Lower bounds from spin-reflection positivity for a 15-site piece of the square lattice in the attractive Hubbard model

The sites, with one orbital each, lie on a square grid:

 1   2   3
 4   5   6   7   8
 9  10  11  12  13
        14  15

The 21 nearest-neighbour bonds are 1–2–3, 4–5–6–7–8, 9–10–11–12–13, 14–15, 1–4, 2–5, 3–6, 4–9, 5–10, 6–11, 7–12, 8–13, 11–14 and 12–15. The Hamiltonian is H = −t Σ hᵢⱼ + U Σ nᵢ↑nᵢ↓, where hᵢⱼ = Σσ (c†ᵢσ cⱼσ + h.c.) hops along a bond. Here t = 1 and U = −1, so energies are in units of t.

E(N) is the lowest energy of this finite lattice model with N electrons. We certify E(4) and its even neighbours.

Bounds are rounded outwards (lower ones down, upper ones up), unless marked ≈. Differences and percentages come from the printed numbers, and errors marked < are rounded up.

Every multiplet of 4 electrons has a state with two of each spin. Its amplitudes form a 105×105 matrix W, indexed by the up and down occupations a and b. H acts as L(W) = TW + WT + D∘W, where T is the one-body operator for two spinless fermions, ∘ multiplies entries and D(a, b) = −a·b. So D is minus a Gram matrix.

Replacing a Hermitian W by |W| can't raise that term and changes no other, so some lowest state has W₀ ⪰ 0 (Lieb). If W ≻ 0 and L(W) ⪰ eW, then E(4) tr(W₀W) = tr(W₀L(W)) ≥ e tr(W₀W). This matrix form of Barta's bound needs only 105×105 factorizations for 11,025 amplitudes. The one-electron levels are ±3.092, ±2.379, ±1.597, ±1.363, ±1.128, ±0.318 and 0 (three times). W = 1 has L(W) = 2T − 2, so the lowest two give e ≈ 2×(−5.471) − 2 = −12.942. The best determinant found gives −11.27757 and a converged Lanczos vector −11.32620. Errors below are measured from the latter, as shares of the correlation energy between the two, 0.04863.

The matrix exp(−βT) is a number-projected BCS state, and multiplying its entries by exp(−gD), a Gutzwiller factor, keeps it positive. With tr W² = 1 and δ = 10⁻⁷ added to the diagonal, the largest e and the Rayleigh quotient bracket E(4) (a dash is below −100):

β | g = 0 | g = 0.05 | g = 0.1 | g = 0.2 | g = 0.3
0.3 | [−11.96, −7.1] | [−11.99, −6.9] | [−12.01, −6.7] | [−12.06, −6.4] | [−12.11, −6.1]
0.5 | [−11.69, −8.9] | [−11.71, −8.8] | [−11.74, −8.6] | [−11.78, −8.3] | [−11.83, −8.0]
0.7 | [−17.9, −9.9] | [−11.56, −9.8] | [−11.58, −9.7] | [−11.63, −9.5] | [−11.67, −9.2]
1.5 | [–, −11.08] | [−29, −11.09] | [−12.8, −11.08] | [−11.417, −11.04] | [−11.45, −10.94]
3 | [–, −11.270] | [−41, −11.292] | [−28, −11.305] | [−18.7, −11.303] | [−15.6, −11.258]
10 | [–, −11.269] | [−79, −11.292] | [−56, −11.307] | [−42, −11.310] | [−37, −11.273]

The best lower bound here, at β = 1.5 and g = 0.2, errs by 187%, and the best upper bound, at β = 10 and g = 0.2, by 33%. The latter state's own lower bound is worse than that of W = 1. Lanczos vectors grown from W = 1 needn't be positive, so δ is tuned for their lower bounds.

steps | least eigenvalue of W | δ | E(4) ≥ | error | E(4) ≤ | error
4 | −0.05 | 0.1 | −11.77 | 913% | −9.647 | >1000%
8 | −0.02 | 0.1 | −11.48 | 316% | −11.245 | 167%
12 | −0.001 | 0.03 | −11.407 | 166% | −11.3251 | 2.3%
16 | −6×10⁻⁵ | 0.01 | −11.344 | 37% | −11.32619 | 0.021%
24 | 5×10⁻⁶ | 3×10⁻⁴ | −11.3273 | 2.3% | −11.32620 | <0.03%

After 63 Lanczos steps, W's eigenvalues begin 0.994, 0.049, 0.047, 0.045 and 0.038. With δ = 10⁻⁷ it proves −11.32621 ≤ E(4) ≤ −11.32620, in 0.04 s. Other sectors go the same way.

N | size of W | free electrons | E(N) ≥ | E(N) ≤ | E(N) − E(N − 2)
2 | 15 | −6.184 | −6.3056 | −6.3055 | –
4 | 105 | −10.942 | −11.3263 | −11.3262 | [−5.0208, −5.0206]
6 | 455 | −14.136 | −14.8931 | −14.8930 | [−3.5669, −3.5667]
8 | 1365 | −16.862 | −18.1346 | −18.1345 | [−3.2416, −3.2414]

So at N = 4 the next pair costs 1.4537 to 1.4541 more than the last, against 1.564 for free electrons.